A particle in a wavy disc with the harmonics 2, 3 and 5

A hard wall follows (1.25ρ cos t, ρ sin t), with ρ = 1 + 0.15 cos 2t + 0.05 cos 3t + 0.05 cos 5t. Bound the lowest eigenvalue λ of the continuum −∇² inside.

Bounds, including those on the sums u and v, are rounded outwards (lower ones down, upper ones up). Percentages come from the printed bounds.

The area is 1.2671875π, so Faber–Krahn gives λ ≥ 4.563. In polar coordinates, these two sums solve −∇²ψ = k²ψ exactly, for k = 2.24 and 2.35:

u = J₀(2.24r) − 0.05 J₁(2.24r) cos θ + 0.73 J₂(2.24r) cos 2θ + 0.07 J₃(2.24r) cos 3θ − 0.17 J₄(2.24r) cos 4θ + 2.1 J₅(2.24r) cos 5θ
v = J₀(2.35r) − 0.09 J₁(2.35r) cos θ + 0.72 J₂(2.35r) cos 2θ + 0.01 J₃(2.35r) cos 3θ − 0.22 J₄(2.35r) cos 4θ + 1.3 J₅(2.35r) cos 5θ

Along the part of the wall that symmetry doesn't repeat, with each term rounded to four decimals and left out if that gives zero:

t | r, θ | u on the wall | v on the wall
0° | 1.563, 0.0° | −0.3801 − 0.0069 + 0.3348 + 0.0271 − 0.0347 + 0.1689 = 0.1091 | −0.3976 − 0.0059 + 0.3119 + 0.0041 − 0.0508 + 0.1257 = −0.0126
15° | 1.455, 12.1° | −0.3349 − 0.0116 + 0.3200 + 0.0199 − 0.0190 + 0.0627 = 0.0371 | −0.3676 − 0.0151 + 0.3072 + 0.0030 − 0.0281 + 0.0470 = −0.0536
30° | 1.230, 24.8° | −0.1666 − 0.0193 + 0.2245 + 0.0050 + 0.0027 − 0.0351 = 0.0112 | −0.2209 − 0.0309 + 0.2254 + 0.0008 + 0.0041 − 0.0267 = −0.0482
45° | 1.052, 38.7° | 0.0255 − 0.0207 + 0.0679 − 0.0058 + 0.0093 − 0.0305 = 0.0457 | −0.0343 − 0.0354 + 0.0699 − 0.0009 + 0.0141 − 0.0235 = −0.0101
60° | 0.961, 54.2° | 0.1366 − 0.0165 − 0.0887 − 0.0103 + 0.0060 + 0.0003 = 0.0274 | 0.0779 − 0.0288 − 0.0922 − 0.0016 + 0.0092 + 0.0003 = −0.0352
75° | 0.900, 71.5° | 0.2153 − 0.0091 − 0.2075 − 0.0076 − 0.0016 + 0.0153 = 0.0048 | 0.1587 − 0.0162 − 0.2170 − 0.0012 − 0.0025 + 0.0118 = −0.0664
90° | 0.850, 90.0° | 0.2795 − 0.2415 − 0.0048 = 0.0332 | 0.2253 − 0.2536 − 0.0074 = −0.0357
105° | 0.873, 108.5° | 0.2494 + 0.0092 − 0.1998 + 0.0070 − 0.0015 − 0.0133 = 0.0510 | 0.1940 + 0.0164 − 0.2094 + 0.0011 − 0.0022 − 0.0103 = −0.0104
120° | 1.015, 125.8° | 0.0703 + 0.0159 − 0.0941 + 0.0117 + 0.0073 − 0.0004 = 0.0107 | 0.0107 + 0.0276 − 0.0972 + 0.0019 + 0.0111 − 0.0003 = −0.0462
135° | 1.212, 141.3° | −0.1489 + 0.0171 + 0.0755 + 0.0079 + 0.0148 + 0.0573 = 0.0237 | −0.2044 + 0.0277 + 0.0760 + 0.0012 + 0.0224 + 0.0437 = −0.0334
150° | 1.333, 155.2° | −0.2556 + 0.0156 + 0.2300 − 0.0058 + 0.0035 + 0.0496 = 0.0373 | −0.3020 + 0.0235 + 0.2267 − 0.0009 + 0.0053 + 0.0375 = −0.0099
165° | 1.336, 167.9° | −0.2572 + 0.0167 + 0.3236 − 0.0174 − 0.0148 − 0.0440 = 0.0069 | −0.3034 + 0.0251 + 0.3188 − 0.0027 − 0.0221 − 0.0333 = −0.0176
180° | 1.312, 180.0° | −0.2390 + 0.0181 + 0.3538 − 0.0209 − 0.0211 − 0.0830 = 0.0079 | −0.2873 + 0.0276 + 0.3502 − 0.0032 − 0.0316 − 0.0628 = −0.0071

A fine grid with a bound on the second derivative proves u ≥ 0.0045 and v ≤ −0.0070 on the whole wall. As v(0) = 1, a nodal domain of v lies inside, so λ ≤ 2.35² = 5.5225. If u were negative somewhere inside, that nodal domain would have the level 2.24², and so by Faber–Krahn an area of at least 1.152π. For r ≤ 0.35, |Jₘ(x)| ≤ (x/2)ᵐ/m! gives u ≥ J₀(0.784) − 0.077 > 0. The remaining area 1.1446875π is too small. So u is positive, and by Barta λ ≥ 2.24² = 5.0176. Linear programs for the coefficients, which must leave a margin for the gaps in the grid, give:

highest order | lower | upper | gap/upper | time
0 | 2.36 | 8.09 | 71% | 0.2 s
1 | 2.73 | 8.01 | 66% | 0.3 s
2 | 4.76 | 5.73 | 17% | 0.4 s
4 | 4.82 | 5.62 | 14% | 0.6 s
7 | 5.13 | 5.37 | 4.5% | 0.8 s
11 | 5.220 | 5.267 | 0.89% | 1.1 s
17 | 5.230 | 5.257 | 0.51% | 1.5 s

The best lower bound, 5.230, beats Faber–Krahn by 15%.